Six spin-polarized electrons on Haldane's sphere at 2l = 25 with Coulomb repulsion in graphene's n = 1 level

N = 6 spin-polarized electrons share the 26 orbitals of one Landau level on a sphere, a finite shell with l = 25/2. That is the value 2l = 5 N − 5 of Laughlin's ν = 1/5 state. With n_m the number of pairs of angular momentum 2l − m (m odd), and Haldane's pseudopotentials V_m as coefficients,
H = 0.533 n₁ + 0.3248 n₃ + 0.2538 n₅ + 0.2187 n₇ + 0.1972 n₉ + 0.1827 n₁₁ + 0.1724 n₁₃ + 0.1648 n₁₅ + 0.1593 n₁₇ + 0.1553 n₁₉ + 0.1526 n₂₁ + 0.1509 n₂₃ + 0.1502 n₂₅.
These are the rounded values for 1/r (in units of e²/εℓ) in graphene's n = 1 level (equal parts of n = 0 and n = 1), with r the chord in magnetic lengths ℓ and radius √12. There is no neutralizing background. Bound the ground-state energy E.

Bounds are rounded outwards (lower ones down, upper ones up), and the certificate's constant down. Gaps come from the printed numbers.

The 13 numbers n_m ≥ 0 sum to 15. Spread evenly over the pair states they give 3.961, the mean energy of all 230,230 states. The occupations 10000000000111100000000001 of the L_z orbitals give E ≤ 3.326. An unrestricted determinant (0.1 s) gives E ≤ 3.176. The best vector in 5,444 occupation states (0.2 s) gives E ≤ 3.102. Gaps to the best upper bound are given as shares of the 0.859 gained below that mean.

Minimizing ⟨H⟩ over mean n_m, under conditions that every state obeys, bounds E from below. The rank-k density multipole has the square G_k = 6 + 2 Σ R_k(m) n_m ≥ 0, where the 6j symbol in R_k(m) = 26(−1)^m{25/2 25/2 25−m; 25/2 25/2 k} makes it a polynomial in x = (25 − m)(26 − m)/337.5 − 1: R₁ = x, R₂ = (675 x² + 2 x − 225)/448.
With G₁ alone, the minimum 2.950 has n₉ = 450/31 and n₁₁ = 15/31, where R₁ ≈ −0.194, −0.378 and G₁ = 0. Dually, with rounded multipliers, every V_m ≥ 0.2125 + 0.0789 R₁, and Σ R_k n_m ≥ −3, so E ≥ 15·0.2125 − 3·0.0789 ≥ 2.950.
With G₁ and G₂ alone, the minimum 3.057 has n₇ ≈ 11.17, n₉ ≈ 0.851 and n₂₅ ≈ 2.98, where R₂ ≈ −0.502, −0.446, 1.000 and G₁ = G₂ = 0. Dually, again with rounded multipliers, every V_m ≥ 0.2321 + 0.1116 R₁ + 0.0297 R₂, so E ≥ 15·0.2321 − 3·0.1413 ≥ 3.057.
With G₁, …, G₃ alone, the minimum 3.058 has n₇ ≈ 11.29, n₉ ≈ 0.659, n₂₃ ≈ 1.81 and n₂₅ ≈ 1.24, where R₃ ≈ −0.028, 0.270, −0.895, −1.000 and G₁ = G₂ = G₃ = 0.
Each row gives the bound, and the multipole that its minimum violates most, both from unrounded n_m.
conditions | E ≥ | gap | worst multipole | time
G_k, k ≤ 1 | 2.950 | 18% | G₂ = −7.2 | <1 ms
G_k, k ≤ 2 | 3.057 | 5.2% | G₁₇ = −6.2 | <1 ms
G_k, k ≤ 3 | 3.058 | 5.1% | G₁₁ = −1.4 | <1 ms
G_k, k ≤ 4 | 3.058 | 5.1% | G₁₁ = −1.4 | 1 ms
G_k, k ≤ 5 | 3.058 | 5.1% | G₁₁ = −1.4 | 1 ms
G_k, k ≤ 6 | 3.058 | 5.1% | G₁₁ = −1.4 | 1 ms
G_k, k ≤ 8 | 3.058 | 5.1% | G₁₁ = −1.0 | 2 ms
G_k, k ≤ 10 | 3.058 | 5.1% | G₁₁ = −1.0 | 2 ms
G_k, k ≤ 12 | 3.058 | 5.1% | G₁₆ = −1.8 | 3 ms
G_k, k ≤ 16 | 3.058 | 5.1% | G₁₇ = −0.75 | 4 ms
G_k, k ≤ 20 | 3.059 | 5.0% | all ≥ 0 | 7 ms
Onsager's choice, subtracting the potential's own multipole expansion, gives 2.482 (gap 72%).

A rounded certificate for the full linear program subtracts
0.0641 G₁ + 0.0201 G₂ + 0.001 G₁₁ + 0.0017 G₁₆ + 0.0012 G₁₇
from H, leaving the constant −0.52860 and pair energies ≥ 0.23911. So E ≥ 15·0.23911 − 0.52860 ≥ 3.058. The best trial state's excess of 0.044 over that sits, by unrounded values, in G₂ (24%), G₁₁ (15%), G₁₆ (13%), n₁₁ (9%), G₁₇ (9%) and n₁₃ (8%), with the other 22% in smaller terms. The unrounded certificate, which isn't printed, proves the stronger 3.059.

For cubic O, O†O + OO† has no three-body part, so it constrains the n_m too. Its positivity for O = a†a†a† (T1: 33 blocks up to 4×4, 60 ms) leaves the bound as it is. Adding O = a†a†a (T2: 37 blocks up to 13×13, 0.2 s) gives 3.089 (gap 1.5%). In all, 3.089 ≤ E ≤ 3.102, with the lower bound from the run with T2, whose own certificate isn't printed.

The mean n_m for m ≤ 19 at each optimum, and the structure factor from all the unrounded n_m (uncertified):
m | x | spread evenly | linear program | + T1, T2 | best trial
1 | 0.78 | 2.26 | 0 | 0.00 | 4×10⁻⁵
3 | 0.50 | 2.08 | 0 | 0.00 | 0.10
5 | 0.24 | 1.89 | 0.19 | 3.19 | 3.74
7 | 0.01 | 1.71 | 10.86 | 4.98 | 3.94
9 | −0.19 | 1.52 | 0.88 | 2.47 | 2.31
11 | −0.38 | 1.34 | 0 | 1.01 | 1.12
13 | −0.54 | 1.15 | 0 | 0.25 | 0.57
15 | −0.67 | 0.97 | 0 | 0.00 | 0.43
17 | −0.79 | 0.78 | 0 | 0.38 | 0.48
19 | −0.88 | 0.60 | 0 | 0.69 | 0.67
G_k/6 for k = 1, …, 12, linear program: 0, 0, 0.03, 3.32, 0.34, 0.53, 0.11, 2.49, 1.04, 0.67, 0, 1.46.
+ T1, T2: 0.00, 0.06, 0.37, 2.38, 0.86, 0.68, 0.77, 1.13, 1.14, 1.03, 0.99, 1.05.
Best trial: 0.00, 0.09, 0.49, 2.06, 1.03, 0.81, 0.71, 1.02, 1.10, 1.13, 1.09, 1.01.

Adding ⟨H⟩ ≤ 3.102 and extremizing each quantity proves that every ground state has ⟨n₁⟩ ≤ 0.08, ⟨n₃⟩ ≤ 0.48, 8.71 ≤ ⟨G₄⟩ ≤ 15.88 and G₁ ≤ 0.188. As L(L + 1) = 168.75 G₁, its angular momentum is L ≤ 5, out of a possible 60.